Temple's bound for He₃H₅¹⁰⁺ as a piece of the diamond lattice

Nuclei 1–8, of charges 2, 1, 1, 2, 1, 1, 1, 2, are fixed at (0,0,0), (0,2,2), (1,1,1), (1,3,3), (2,2,0), (2,4,2), (3,3,1) and (4,4,0), in units of 0.8/√3. An electron in ℝ³, at distances r₁, …, r₈ from them, has H = −½Δ − 2/r₁ − 1/r₂ − 1/r₃ − 2/r₄ − 1/r₅ − 1/r₆ − 1/r₇ − 2/r₈ in atomic units. We enclose its ground energy E from a trial function's mean ⟨H⟩ and variance σ².

Bounds are rounded outwards (lower ones down, upper ones up), and gaps come from the printed numbers. Each basis's ⟨H⟩ and Eckart's numerator are rounded up, and ρ and Eckart's denominator down.

The point group Cs makes the sites within {1,8}, {2,6} and {3,7} equivalent. The distances, which the sums use unrounded, are
site | to 1 | to 2 | to 3 | to 4 | to 5 | to 6 | to 7 | to 8 | others' charge/distance, summed | ⟨H⟩ in its 1s orbital
1 | 0 | 1.31 | 0.8 | 2.01 | 1.31 | 2.26 | 2.01 | 2.61 | 5.48 | −7.31
2 | 1.31 | 0 | 0.8 | 0.8 | 1.31 | 1.31 | 1.53 | 2.26 | 8.35 | −6.86
3 | 0.8 | 0.8 | 0 | 1.31 | 0.8 | 1.53 | 1.31 | 2.01 | 8.94 | −7.11
4 | 2.01 | 0.8 | 1.31 | 0 | 1.53 | 0.8 | 1.31 | 2.01 | 6.67 | −8.37
5 | 1.31 | 1.31 | 0.8 | 1.53 | 0 | 1.31 | 0.8 | 1.31 | 8.40 | −7.06

The ground state has no node, so the group leaves it unchanged, and all trial functions below are invariant too. If ρ is at most the next level of that symmetry, then ⟨(H−E)(H−ρ)⟩ ≥ 0, so E ≥ ⟨H⟩ − σ²/(ρ − ⟨H⟩) once ⟨H⟩ < ρ. Birman–Schwinger with N Sturmian shells on each of the 8 sites and a bounded tail certifies these floors under the first three such levels:
N | lowest | second | third | time
2 | −12.9 | −12.7 | −10.7 | 20 ms
4 | −9.77 | −8.63 | −7.42 | 30 ms
6 | −9.56 | −8.12 | −6.67 | 0.1 s
8 | −9.53 | −8.04 | −6.53 | 0.8 s
9 | −9.524 | −8.018 | −6.505 | 1.8 s
So take ρ = −8.02.

As a first trial function u, add up
−e^(−0.5rᵢ²) + 3e^(−4rᵢ²) for i = 1,8;
e^(−0.5rᵢ²) + 5e^(−4rᵢ²) for i = 2,6;
2e^(−0.5rᵢ²) + 6e^(−4rᵢ²) for i = 3,7;
−e^(−0.5r₄²) + 10e^(−4r₄²);
e^(−0.5r₅²) + 5e^(−4r₅²).
With T = −½Δ and V = T − H, normalized u has ⟨T⟩ = 1.73, ⟨V⟩ = 10.90, ‖Tu‖² = 10.38, 2⟨Tu,Vu⟩ = 49.98 and ⟨V²⟩ = 129.17. So ⟨H⟩ is in [−9.17, −9.16] and σ² = ‖Hu‖² − ⟨H⟩² ≈ 10.38 − 49.98 + 129.17 − 84.03, from unrounded integrals, is at most 5.56, which gives E ≥ −9.17 − 5.56/1.14 ≥ −14.1.

Now give each site Gaussians with exponents 0.1×2.5ʲ, j = 0–31 for s, 1–10 for p, 1–6 for d and 2–4 for f, and keep their combinations of that symmetry; the interval integrals take 24 s. Temple uses the Ritz vector, and Lehmann's bound is Temple's maximized over the basis, which grows in j or in angular momentum, whichever gives the smaller σ². The split is the percentage of σ² within 0.06 of a site, from 0.06 to 0.6, and beyond 0.6 (uncertified).
basis | size | ⟨H⟩ | σ² ≤ | split | Temple | Lehmann | its gap/(−E)
s, j≤3 | 20 | −9.288 | 4.23 | 34/52/14 | −12.63 | −12.12 | 30%
s, j≤6 | 35 | −9.400 | 2.66 | 63/26/11 | −11.33 | −10.86 | 15%
s, j≤10 | 55 | −9.404 | 1.13 | 33/43/24 | −10.23 | −10.07 | 7.0%
sp, j≤10 | 185 | −9.507 | 0.410 | 86/8/6 | −9.79 | −9.73 | 2.3%
sp, j≤15 | 210 | −9.5070 | 0.0930 | 41/35/24 | −9.570 | −9.560 | 0.56%
spd, j≤15 | 336 | −9.5103 | 0.0409 | 91/5/4 | −9.538 | −9.535 | 0.26%
spd, j≤20 | 361 | −9.51031 | 0.00733 | 52/27/21 | −9.5153 | −9.5147 | 0.046%
spd, j≤25 | 386 | −9.51031 | 0.00403 | 14/48/38 | −9.5131 | −9.5125 | 0.023%
spdf, j≤25 | 473 | −9.510415 | 0.000663 | 60/27/13 | −9.51086 | −9.51084 | 0.0045%
spdf, j≤31 | 503 | −9.510415 | 0.000308 | 12/59/29 | −9.51063 | −9.51060 | 0.0019%
In the last row Temple's bound is 0.000308/1.49 ≈ 0.00021 under ⟨H⟩, and beats the Sturmian floor −9.524.

Raising the top exponent from 93132 to 9.1×10⁶ divides σ² by 5.6 and lifts Temple's bound by 0.023, while the unrounded ⟨H⟩ moves by 2×10⁻⁸. A missing cusp costs variance in proportion to (charge × ψ)² at the site. The best ψ has |ψ| = 0.31 at {1,8}, |ψ| = 0.56 at {2,6}, |ψ| = 0.59 at {3,7}, |ψ| = 1.0 at {4} and |ψ| = 0.52 at {5}, which, counting every site, predicts shares of 12%, 10%, 11%, 63% and 4%; within 0.06 of the sites, the row spd, j≤15 has 12%, 10%, 11%, 62% and 5% (rounded to total 100%).

Leaving out some of the 503 functions moves the two unrounded bounds as follows:
left out | ⟨H⟩ rises by | Lehmann falls by
j>10 | 1.4×10⁻⁵ | 0.19
exponents up to 0.25 | 3.4×10⁻⁷ | 6.0×10⁻⁶
p | 0.00082 | 0.023
d | 0.00043 | 0.0066
f | 0.00010 | 0.0016
those on {1,8} | 0.0064 | 0.0093
those on {2,6} | 0.0070 | 0.083
those on {3,7} | 0.0083 | 0.058
those on {4} | 0.031 | 0.024
those on {5} | 0.0027 | 0.022

The second level's floor from N = 2, −12.7, is under E itself and can't serve as ρ. With ρ = −8.63 from N = 4, Temple's last gap would be 0.00035 in place of 0.00021. Lehmann's method with two levels under ρ = −6.51 gives E ≥ −9.51051. Its floor for the second level of this symmetry, with the second Ritz value, puts that level in [−7.98338, −7.98316], which is [1.52703, 1.52735] above E. By Eckart's inequality, at most (⟨H⟩ − E)/(ρ − E) ≤ 9.5×10⁻⁵/1.49 ≤ 6.4×10⁻⁵ of the last Ritz vector's squared norm lies outside the true state. Altogether −9.51051 ≤ E ≤ −9.510415.